Certifying the spin gap of the anion of 1,2-dihydro-1,2-azaborine in the Pariser–Parr–Pople model

The neutral parent is C₄H₆BN, with the SMILES B1C=CC=CN1. Its six heavy atoms, numbered in that order, have one π orbital each, and the six bonds are 1–2–3–4–5–6 and 1–6. The Hamiltonian is H = −t Σ hᵢⱼ + Σ εᵢnᵢ + U Σ nᵢ↑nᵢ↓ + Σ Vᵢⱼ(nᵢ − zᵢ)(nⱼ − zⱼ), where hᵢⱼ = Σσ (c†ᵢσ cⱼσ + h.c.) hops along a bond. Here t = 2.4 eV and U = 11.26 eV. The site energy εᵢ is 9 eV on boron 1, −10 eV on nitrogen 6, and 0 elsewhere. The core charge zᵢ is 0 on atom 1, 2 on atom 6, and 1 elsewhere. The geometry is idealized as flat, with bonds of 1.4 Å and regular rings. The last sum has each pair of atoms once. At r Å apart, Vᵢⱼ is Ohno's form U/√(1 + (Ur/14.4)²) rounded to 0.01 eV, which at the shortest distances gives 7.59 eV at 1.40 Å, 5.25 eV at 2.425 Å and 4.68 eV at 2.80 Å.

For seven π electrons in this finite lattice model, E(S) is the lowest energy with total spin S. Which spin lies lowest, and by how much?

Bounds are rounded outwards (lower ones down, upper ones up). Gaps and percentages come from the rounded numbers.

The Hückel levels are −10.859, −3.817, −1.570, 1.531, 3.796 and 9.920 eV, so seven free electrons leave an open shell, with one in the orbital at 1.531 eV. Atom by atom, the frontier orbital is (0.12, 0.54, −0.47, −0.24, 0.62, −0.16) at 1.531 eV.

S | multiplets | free electrons | E(S) ≤ (numerical eigenvector)
1/2 | 210 | −30.96 | −12.501
3/2 | 84 | −25.60 | −8.710
5/2 | 6 | −11.86 | −3.268

The trial states suggest Δ = E(3/2) − E(1/2) ≈ 3.791 eV, but a positive lower bound on Δ needs a lower bound on E(3/2) above −12.501 eV. We minimize ⟨H⟩ over moments for which ⟨A†B⟩ is a positive semidefinite matrix, and verify the dual solution in interval arithmetic. The sector enters as ⟨A†Z⟩ = 0 for Z = Σnᵢ − 7 and the total Sᶻ − S and S⁺, which annihilate a multiplet's top state. Operators that lead to an impossible sector are set to annihilate the state. Rung 0 draws A and B from 1, cᵢσ, nᵢ, nᵢ↑nᵢ↓, cᵢ↑cᵢ↓ and the spins Sᵢ, and each later rung adds a family, all together with adjoints, spin-rotated images and i ↔ j.

rung | added | moments | seconds | E(1/2) ≥ | E(3/2) ≥ | Δ ≥ | Δ ≤
0 | – | 213 and 213 | 0.3 | −16.469 | −11.670 | 0.831 | 7.759
1 | nᵢ↓cᵢ↑ on the 6 atoms | 303 and 303 | 0.4 | −15.044 | −10.889 | 1.612 | 6.334
2 | c†c and cc on all 15 pairs (the D, Q and G conditions) | 1173 and 1173 | 12 | −12.602 | −8.723 | 3.778 | 3.892
3 | Sᶻᵢcⱼ↑ + S⁻ᵢcⱼ↓ on the 6 bonds | 1377 and 1377 | 14 | −12.601 | −8.723 | 3.778 | 3.891
4 | nᵢcⱼ↑ on the 6 bonds | 1761 and 1761 | 22 | −12.597 | −8.723 | 3.778 | 3.887
5 | c†ⱼ↓cᵢ↑cᵢ↓ on the 6 bonds | 2277 and 2277 | 29 | −12.586 | −8.722 | 3.779 | 3.876
6 | Sᶻᵢcₖ↑ + S⁻ᵢcₖ↓ on the 6 pairs i, k two bonds apart | 2925 and 2925 | 56 | −12.576 | −8.721 | 3.780 | 3.866

Rung 0 is the first to prove Δ > 0, and the last bracket is 2.3% as wide as the expected gap. For the other spins, a certified diagonalization gives E(5/2) ≥ −3.269 eV. So the ground state is a doublet, and these bounds put every other spin at least 3.780 eV higher. Here the sectors are small enough for verified Cholesky factorizations of H − E. With the numerical eigenvectors they give −12.5012 ≤ E(1/2) ≤ −12.5011 eV and −8.7103 ≤ E(3/2) ≤ −8.7102 eV, so 3.7908 ≤ Δ ≤ 3.7910 eV. The differences of each rung's two lower bounds, 4.155, 3.879, 3.878, 3.874, 3.864 and 3.855 eV from rung 1 on, are only estimates. At rung 4, a rotation-invariant mixture with only ⟨S²⟩ ≥ 15/4 has 780 moments and gives E(3/2) ≥ −9.342 eV, a loss of 0.619 eV. Keeping Sᶻ = 3/2 but dropping the condition on S⁺ gives −8.723 eV, with no loss at these digits.

Some uncertified moments at rung 6, beside the trial states', are:

moment | S = 1/2, optimum | S = 1/2, trial | S = 3/2, optimum | S = 3/2, trial
⟨Sᶻ₁⟩ | 0.015 | 0.012 | 0.375 | 0.378
⟨Sᶻ₂⟩ | 0.087 | 0.087 | 0.197 | 0.198
⟨Sᶻ₃⟩ | 0.101 | 0.103 | 0.101 | 0.098
⟨Sᶻ₄⟩ | −0.029 | −0.037 | 0.326 | 0.326
⟨Sᶻ₅⟩ | 0.147 | 0.148 | 0.300 | 0.300
⟨Sᶻ₆⟩ | 0.180 | 0.187 | 0.202 | 0.201
⟨h₁₂⟩ | 1.443 | 1.474 | 0.587 | 0.578
⟨h₁₆⟩ | 0.984 | 0.977 | 0.529 | 0.528
⟨h₂₃⟩ | 0.921 | 0.905 | 1.267 | 1.273
⟨h₃₄⟩ | 1.332 | 1.359 | 0.924 | 0.932
⟨h₄₅⟩ | 1.191 | 1.206 | 0.381 | 0.380
⟨h₅₆⟩ | 0.724 | 0.710 | 0.922 | 0.927
electrons per orbital at −3.817 | 1.946 | 1.950 | 1.865 | 1.871
electrons per orbital at −1.570 | 1.733 | 1.736 | 1.165 | 1.160
electrons per orbital at 1.531 | 1.008 | 1.028 | 1.008 | 1.006
electrons per orbital at 3.796 | 0.104 | 0.084 | 0.507 | 0.504
electrons per orbital at 9.920 | 0.484 | 0.472 | 0.700 | 0.700